Hyperradial lower bounds for the N–N–N trimer, with and without a three-body force

Three point particles, N–N–N (N is a nucleon with a spin-averaged force), are at rest in the continuum with no orbital angular momentum, symmetric in their positions. They have ħ²/2m = 20.735, and the model potential
v(r) = 2000 exp(−4r)/r − 507 exp(−1.6r)/r.
A three-body term W exp(−ρ²) depends on the hyperradius, ρ² = Σ|rᵢ − R|², where R is the centre of mass. Energies are in MeV and lengths in fm. Bound the ground-state energy E for W = −50, 0 and 10.

Bounds are rounded outwards (lower ones down, upper ones up), with Hall–Post levels rounded down and the K = 0 averages up. Gaps come from the printed numbers.

Pairs. With its coefficients rounded (the levels use them unrounded), an exact identity for the kinetic energy reads 27.65 (p₁₂² + p₁₃² + p₂₃²), with p₁₂ = (p₁ − p₂)/2 and likewise (Hall–Post). The pairs' lowest levels then give E ≥ 3 × (−4.26) = −12.78 for W ≥ 0, and a negative W can be added at its full depth.

The hyperradial bound. At fixed ρ, let U(ρ) be the lowest level of 20.735(ℒ² + 15/4)/ρ² + Σv, where the hyperangular Laplacian ℒ² is K(K + 4) on harmonics of degree K. Replacing that operator by U can only lower H, so E is above the lowest level of −20.735 d²/dρ² + U plus the three-body term. Truncating the harmonics would overestimate U. Instead, the harmonics left out lend their excess kinetic energy to the pairs, a share γ to each. With P the projector on those kept, v becomes the Schur complement [P(v + γ)⁻¹P]⁻¹ − γ, which underestimates U. Any fixed K fails far out. There one cuts a cap around each pair's collisions, with Neumann edges, and solves that pair alone, which holds for all larger ρ too. Below, the average over shapes is an uncertified overestimate of U, and the rest are lower bounds; a dash leaves it to the caps.
ρ | K = 0 average | K ≤ 6 | K ≤ 16 | K ≤ 36 | K ≤ 96 | caps
0.7 | 589.1 | 312.4 | 318.3 | 318.4 | 318.4 | −224.5
0.9 | 209.4 | 36.87 | 44.33 | 44.42 | 44.42 | −224.5
1.3 | 19.50 | −56.28 | −46.01 | −45.90 | −45.90 | −224.5
1.7 | −7.04 | −46.95 | −36.69 | −36.41 | −36.40 | −185.0
2.3 | −7.09 | −27.95 | −19.79 | −18.90 | −18.89 | −82.77
3.1 | −2.87 | – | −10.84 | −8.78 | −8.74 | −35.46
4 | −0.70 | – | −7.87 | −4.85 | −4.69 | −16.51
7 | 0.48 | – | – | −3.04 | −1.61 | −3.88
11 | 0.35 | – | – | – | −0.98 | −1.64
20 | 0.15 | – | – | – | – | −0.70
50 | 0.03 | – | – | – | – | −0.45
The well's bottom is at least −46.39, near ρ = 1.3. Concavity in v carries the bounds between grid points, and the radial problem uses a fine step function below them, or below the 15/4 term plus Σ min v where that is higher.

Lower bounds on E, each with its gap to the best upper bound (under Results), relative to that bound's size. Except for Hall–Post, a time covers only that row's new bounds on U, without the radial problem:
method | W = −50 | W = 0 | W = 10 | time
Hall–Post | −62.78 (478%) | −12.78 (47%) | −12.78 (53%) | 0.03 s
caps and min v | −143 (1216%) | −137 (1474%) | −136 (1531%) | 10 s
K ≤ 6 | −37.4 (244%) | −36.5 (319%) | −36.3 (335%) | 2.2 s
K ≤ 16 | −12.62 (16%) | −10.67 (23%) | −10.35 (24%) | 3.4 s
K ≤ 36 | −11.46 (5.4%) | −9.264 (6.4%) | −8.895 (6.7%) | 5.3 s
K ≤ 96 | −11.42 (5.1%) | −9.202 (5.7%) | −8.827 (5.9%) | 17 s
At W = 0 the hyperradial bound passes Hall–Post at K ≤ 16.

Temple's bound is not used, as ⟨H²⟩ was not available in closed form. Upper bounds ⟨H⟩ come from sums of correlated Gaussians, each timed from an already tuned start:
W | Gaussians | ⟨H⟩ | time
−50 | 16 | −10.86 | 0.9 s
−50 | 48 | −10.87 | 12 s
0 | 16 | −8.703 | 0.9 s
0 | 48 | −8.704 | 13 s
10 | 16 | −8.336 | 1.4 s
10 | 48 | −8.338 | 13 s

Results. The deepest pair is in [−0.3977, −0.3976]. For W = −50, −11.42 ≤ E ≤ −10.87 (the trial state's rms ρ is 2.56); no function of ρ alone was found to bind. For W = 0, −9.202 ≤ E ≤ −8.704 (the trial state's rms ρ is 2.80); no function of ρ alone was found to bind. For W = 10, −8.827 ≤ E ≤ −8.338 (the trial state's rms ρ is 2.85); no function of ρ alone was found to bind.